Three to six bosons with strings and Coulomb repulsion in two dimensions: energy bounds

N bosons move in the two-dimensional continuum at zero total momentum, with H = Σpᵢ²/2m + Σv(rᵢⱼ) and
v(r) = r + 10/r.
Units are ħ = m = 1. Bound the ground-state energy E for N = 3 to 6.

Bounds are rounded outwards (lower ones down, upper ones up), with pair levels rounded down, and ⟨h⟩ and its terms up. Percentages come from the printed numbers, and those after ≤ are rounded up.

Pair bounds. E is at least the number of pairs times the lowest level of h = −a∇² + v. Dropping each pair's overall motion gives a = 1/(N − 1); the Hall–Post identity Σ(pᵢ − pⱼ)² = NΣpᵢ² − (Σpᵢ)² drops nothing and gives a = 2/N. From above, exp(−Σrᵢⱼ²/2Ns) gives each pair ⟨h⟩ = a/2s + √(π/2) √s + 10 √(π/2)/√s. Percentages are gaps to the best upper bound, relative to the last trial state's ⟨T⟩, which is in the table of moments.

N = 3. With a = 0.5, E ≥ 3 × 6.712 = 20.136 (60%); with a ≈ 0.6667, E ≥ 3 × 6.771 = 20.313 (36%, 0.05 s). At s = 10.2, E ≤ 3 × (0.03268 + 7.92705) = 23.87919; a function of Σrᵢⱼ² reaches 22.58103.

N = 4. With a ≈ 0.3333, E ≥ 6 × 6.643 = 39.858 (116%); with a = 0.5, E ≥ 6 × 6.712 = 40.272 (85%, 0.03 s). At s = 10.1, E ≤ 6 × (0.02476 + 7.92676) = 47.70912; a function of Σrᵢⱼ² reaches 46.07087.

N = 5. With a = 0.25, E ≥ 10 × 6.601 = 66.010 (217%); with a = 0.4, E ≥ 10 × 6.672 = 66.720 (175%, 0.05 s). At s = 10.1, E ≤ 10 × (0.01981 + 7.92676) = 79.46570; a function of Σrᵢⱼ² reaches 77.49513.

N = 6. With a = 0.2, E ≥ 15 × 6.5723 = 98.5845 (608%); with a ≈ 0.3333, E ≥ 15 × 6.6430 = 99.6450 (533%, 0.03 s). At s = 10.1, E ≤ 15 × (0.01651 + 7.92676) = 119.14905; a function of Σrᵢⱼ² reaches 116.87475.

Upper bounds from sums of K Gaussians exp(−Σcᵢⱼrᵢⱼ²), symmetrized as needed:
system | K | E ≤ | gap to the best lower bound | time
N = 3 | 1 | 23.8792 | 470% | 0.02 s
N = 3 | 4 | 20.6372 | 43% | 0.2 s
N = 3 | 12 | 20.5884 | 36% | 0.4 s
N = 3 | 32 | 20.5883 | 36% | 2.2 s
N = 4 | 1 | 47.709 | 549% | 0.01 s
N = 4 | 4 | 41.820 | 114% | 0.5 s
N = 4 | 10 | 41.453 | 87% | 1.8 s
N = 4 | 24 | 41.428 | 85% | 8.1 s
N = 5 | 1 | 79.466 | 751% | 0.03 s
N = 5 | 2 | 74.311 | 447% | 0.5 s
N = 5 | 6 | 70.481 | 222% | 5.6 s
N = 5 | 14 | 69.690 | 175% | 37 s
N = 6 | 1 | 119.149 | 1374% | 0.2 s
N = 6 | 2 | 112.304 | 891% | 4.7 s
N = 6 | 4 | 108.631 | 633% | 33 s
N = 6 | 7 | 107.213 | 533% | 96 s
Temple's inequality is not used, as it needs ⟨H²⟩, which for this potential and these states diverges.

Uncertified moments, in h's lowest level / in the last trial state:
N | ⟨T⟩ | rms r | R: probability of r < R
3 | 0.6520 / 0.7587 | 3.599 / 3.685 | 2.4: 0.096 / 0.110; 3.4: 0.474 / 0.454; 5: 0.953 / 0.926
4 | 1.138 / 1.355 | 3.543 / 3.728 | 2.4: 0.089 / 0.140; 3.4: 0.491 / 0.474; 4.8: 0.948 / 0.861
5 | 1.705 / 1.697 | 3.504 / 3.784 | 2.5: 0.107 / 0.214; 3.4: 0.504 / 0.488; 4.7: 0.948 / 0.806
6 | 2.343 / 1.420 | 3.475 / 3.916 | 2.5: 0.102 / 0.245; 3.4: 0.515 / 0.484; 4.6: 0.946 / 0.752
Dividing ⟨h⟩'s excess by h's even-parity gap bounds the chance that a pair is outside that level: (6.8628 − 6.771)/0.248 ≤ 38% for N = 3; for the rest it gives 70% or more.

Results. For N = 3, 20.313 ≤ E ≤ 20.5883. For N = 4, 40.272 ≤ E ≤ 41.428. For N = 5, 66.720 ≤ E ≤ 69.690. For N = 6, 99.6450 ≤ E ≤ 107.213.